He⁺ in a hard sphere with an electric field and a magnetic field

In atomic units and without spin, H = ½(p + A)² − 2/r + 0.8z, with A = 2(−y, x, 0), in the continuum ball r < 2, with ψ = 0 at its wall. Enclose E, the lowest level with L_z = 0. Levels are counted within that sector.

Bounds are rounded outwards (lower ones and floors down, upper ones up). Gaps come from the printed numbers.

Split off U = 0.8z + 2(x² + y²), which is at least −1.6 in the ball. The rest, including 2L_z, separates, and local energies bound its first levels:
level | orbital | at least | with U = −1.6
1 | 1s | −1.934 | −3.534
2 | 2p | 0.574 | −1.026
3 | 2s | 1.680 | 0.080
4 | 3d | 2.485 | 0.885
5 | 4f | 4.572 | 2.972

Try f = (2 − r)Y(0, 0), where Y(ℓ, m) are normalized spherical harmonics with Condon–Shortley signs.
  zY(0, 0) = r[(√3/3)Y(1, 0)], and ⟨r⟩ = 1.
  (x² + y²)Y(0, 0) = r²[(2/3)Y(0, 0) − (2√5/15)Y(2, 0)], and ⟨r²⟩ = 8/7.
With ⟨½p²⟩ = 5/4 and ⟨1/r⟩ = 5/4, E ≤ 1.25 − 2.5 + 32/21 ≤ 0.274, and the variance is 7.274. Temple's bound E ≥ ⟨H⟩ − variance/(ρ − ⟨H⟩) needs a floor ρ under level 2 but above ⟨H⟩, and −1.026 is too low.

To raise it, replace U by sU − 1.6(1 − s), so that every level rises with s. A floor ρ for one level then stays valid at larger s. There, each negative root of (H − ρ)v = μ(H − ρ)²v in a basis gives a floor ρ + 1/μ for one of the levels below (Lehmann). With 105 polynomials, and each s chosen beforehand from their Ritz values:
s | floor used | new floors, from level 1 | seconds, given the matrices
0.55 | 2.972 for level 5 | −2.298, 0.299, 1.759, 2.780 | 0.006
0.9 | 2.780 for level 4 | −1.559, 1.027, 2.698 | 0.006
1 | 2.698 for level 3 | −1.353, 1.222 | 0.004
With ρ = 1.222 as the floor for level 2, the single function f gives about 0.2738 − 7.274/0.9482, so E ≥ −7.4. Four orthogonal functions, each normalized, do better:
function | row of H | row of H² | coefficient
(2 − r)Y(0, 0) | 0.27, 2.33, 0.49, −0.82 | 7.35, 9.50, 1.53, −6.04 | 10
(2 − r)(r − 1)Y(0, 0) | 2.33, 3.53, 0.33, −0.87 | 9.50, 36.55, 3.60, −12.41 | −3
r(2 − r)Y(1, 0) | 0.49, 0.33, 2.21, 0.53 | 1.53, 3.60, 11.24, 3.02 | −1
r²(2 − r)Y(2, 0) | −0.82, −0.87, 0.53, 4.94 | −6.04, −12.41, 3.02, 40.66 | 1
That mixture has ⟨H⟩ ≈ −93.94/111 ≈ −0.85, ⟨H²⟩ ≈ 484.47/111 ≈ 4.36 and variance 3.64, so −2.7 ≤ E ≤ −0.8.

Lehmann's lower bound is Temple's for the best mixture. Here it and Ritz's upper bound use polynomials in r, x, y and z that vanish at the wall, and Δ ≈ 2.58 is the distance to level 2.
degree | functions | Lehmann from −1.026 | Lehmann from 1.222 | Ritz | gap/Δ | seconds, given the matrices
1 | 1 | no bound | −7.4 | 0.3 | 3.0 | 0.004
2 | 3 | no bound | −2.8 | −0.9 | 0.74 | 0.004
3 | 6 | −4.8 | −1.68 | −1.31 | 0.14 | 0.003
4 | 10 | −1.56 | −1.369 | −1.350 | 0.0074 | 0.003
5 | 15 | −1.369 | −1.35349 | −1.35258 | 3.5e-4 | 0.003
7 | 28 | −1.35321 | −1.352830 | −1.352789 | 1.6e-5 | 0.004
9 | 45 | −1.3527939 | −1.35279209 | −1.35279184 | 9.7e-8 | 0.005

The best function has ⟨z⟩ ≈ −0.100 (f has 0) and ⟨x² + y²⟩ ≈ 0.266 (f has 0.762), and its largest weights are 0.97928 on Y(0, 0), 0.01399 on Y(1, 0), 0.00641 on Y(2, 0), 2.6e-4 on Y(3, 0) and 5.4e-5 on Y(4, 0) (uncertified).

Scaling the applied fields:
factor | steps in s | level 2's floor before | after | lower | upper
0.1 | 0 | 0.414 | 0.414 | −1.92599 | −1.92598
0.3 | 1 | 0.094 | 0.646 | −1.87071 | −1.87070
0.7 | 2 | −0.546 | 0.929 | −1.62243 | −1.62242
1 | 3 | −1.026 | 1.222 | −1.35280 | −1.35279
1.3 | 3 | −1.506 | 1.545 | −1.03907 | −1.03905